Casimir inequalities for a spin-½ Heisenberg strip with four sites, one triangle and one pendant spin per cell

Each cell n ∈ ℤ has spins aₙ, bₙ, cₙ and dₙ of length ½ (ħ = 1), and

H = Σₙ [2 (aₙ·bₙ + bₙ·cₙ + aₙ·cₙ + cₙ·aₙ₊₁) + bₙ·dₙ].

Bound the ground-state energy per cell, e, in exact rationals by adding angular momenta.

Bounds and percentage ranges are rounded outwards (lower ends down, upper ends up). The gap and percentages come from the printed bounds.

Averaged over n, let x = ⟨aₙ·bₙ + bₙ·cₙ⟩/2, y = ⟨aₙ·cₙ⟩, z = ⟨bₙ·dₙ⟩ and u = ⟨cₙ·aₙ₊₁⟩, so that e = 4x + 2y + z + 2u. A block here is two groups of spins, with one coupling inside each and one between them. The pairs in a group of total length A add up to [A(A + 1) − Σs(s + 1)]/2, and groups of lengths A ≥ B have a scalar product in [−B(A + 1), AB]. A block's lowest level, averaged over its images under the lattice's symmetries, is a linear inequality on the means, and a linear program combines these.

Single bonds give x ≥ −3/4, y ≥ −3/4, z ≥ −3/4 and u ≥ −3/4, so e ≥ −3 − 3/2 − 3/4 − 3/2 = −27/4 = −6.75.

Blocks of three spins:
- (a₁ + b₁ + c₁)² ≥ 3/4 (spin ½ or more) puts its three pairs' sum at or above (3/4 − 3×3/4)/2, so 2x + y ≥ −3/4 (the last optimum had −9/4).
Then e = 2(2x + y) + z + 2u ≥ −3/2 − 3/4 − 3/2 = −15/4 = −3.75. An optimal point is x = −1/4, y = −1/4, z = −3/4, u = −3/4. Such blocks of four, five or six gain nothing in x, y, z and u alone.

Bring in the uncoupled p = ⟨bₙ·aₙ₊₁ + cₙ·bₙ₊₁⟩/2 and q = ⟨aₙ·aₙ₊₁ + cₙ·cₙ₊₁⟩/2, which must cancel in the end:
- With a₁ + b₁ + a₂ of length ½ or 3/2, 3 c₁·(a₁ + b₁ + a₂) + a₁·b₁ + a₁·a₂ + b₁·a₂ is at least −9/4 − 3/4 = −3 or −15/4 + 3/4 = −3, so 4x + 3y + 3u + p + q ≥ −3.
- b₁·(c₁ + d₁) ≥ −½×(1 + 1), so x + z ≥ −1.
- With a₁ + b₁ of length 0 or 1, −2 a₂·(a₁ + b₁) + a₁·b₁ is at least 0 − 3/4 = −3/4 or −1 + 1/4 = −3/4, so x − 2p − 2q ≥ −3/4.
Then e = (2/3)(4x + 3y + 3u + p + q) + (x + z) + (1/3)(x − 2p − 2q) ≥ −2 − 1 − 1/4 = −13/4 = −3.25. An optimal point is x = −1/4, y = −1/4, z = −3/4, u = −1/2, p = 1/8, q = 1/8.

Bring in the uncoupled r = ⟨aₙ·dₙ + cₙ·dₙ⟩/2, which must cancel in the end:
- With a₁ + c₁ + d₁ of length ½ or 3/2, 3 b₁·(a₁ + c₁ + d₁) + a₁·c₁ + a₁·d₁ + c₁·d₁ is at least −9/4 − 3/4 = −3 or −15/4 + 3/4 = −3, so 6x + y + 3z + 2r ≥ −3.
- (b₁ + c₁ + d₁)² ≥ 3/4 (spin ½ or more) puts its three pairs' sum at or above (3/4 − 3×3/4)/2, so x + z + r ≥ −3/4.
- With a₁ + c₁ of length 0 or 1, −2 d₁·(a₁ + c₁) + a₁·c₁ is at least 0 − 3/4 = −3/4 or −1 + 1/4 = −3/4, so y − 4r ≥ −3/4.
Then e = (1/5)(6x + y + 3z + 2r) + (8/15)(4x + 3y + 3u + p + q) + (2/5)(x + z + r) + (4/15)(x − 2p − 2q) + (1/5)(y − 4r) + (2/5)u ≥ −3/5 − 8/5 − 3/10 − 1/5 − 3/20 − 3/10 = −63/20 = −3.15. An optimal point is x = −3/20, y = −3/20, z = −3/4, u = −3/4, p = 3/20, q = 3/20, r = 3/20.

All two-group blocks of up to six among seven consecutive spins (ordered a₁, b₁, c₁, d₁, a₂, …), with 17 unknowns, stay at −63/20. The uncoupled p, q and r were picked with hindsight, by trying subsets of the means in this program's certificate.

From above, take products of blocks in which two groups at full length are coupled to their least total spin. The projection theorem gives the moments, and a bond between blocks has their product. Periods of 1 and 2 cells were searched.
- Single spins, repeated every cell: point a₁, d₁ up and b₁, c₁ down. Then x = (−1/4 + 1/4)/2 = 0, y = −1/4, z = −1/4 and u = −1/4, so e ≤ −5/4 = −1.25.
- Pairs, repeated every cell: couple a₁ with c₁ to a singlet, so that ⟨a₁·c₁⟩ = −3/4; likewise b₁ with d₁. Then x = 0, y = −3/4, z = −3/4 and u = 0, so e ≤ −9/4 = −2.25.
- Up to five spins, repeated every cell: couple b₁ + a₂ (spin 1) with c₁ + d₁ (spin 1) to a singlet, so that, for example, ⟨b₁·c₁⟩ = −1/2. Then x = (0 − 1/2)/2 = −1/4, y = 0, z = −1/2 and u = −1/2, so e ≤ −5/2 = −2.5.

Numerically, locally translation-invariant density matrices on 11 spins certify e ≥ −2.8805 (0.7 s for the best cluster tried), and a matrix-product state of bond dimension 32 certifies e ≤ −2.8708 (0.6 s). The gap between the rational bounds −63/20 and −5/2 is 0.650, about 23% of |e| ≈ 2.8708. By the numerical bounds, the rational lower bound's own error is 41 to 43% of that gap.

The matrix-product state has x = −0.210, y = −0.130, z = −0.613, u = −0.579, p = 0.123, q = 0.082 and r = 0.142 (uncertified). Its excess over −63/20 is the sum of each inequality's slack times its multiplier:

inequality | slack | multiplier | product
6x + y + 3z + 2r ≥ −3 | 0.055 | 1/5 | 0.011
4x + 3y + 3u + p + q ≥ −3 | 0.238 | 8/15 | 0.127
x + z + r ≥ −3/4 | 0.069 | 2/5 | 0.028
x − 2p − 2q ≥ −3/4 | 0.130 | 4/15 | 0.035
y − 4r ≥ −3/4 | 0.052 | 1/5 | 0.010
u ≥ −3/4 | 0.171 | 2/5 | 0.068

These products, from the rounded means, add up to 0.279.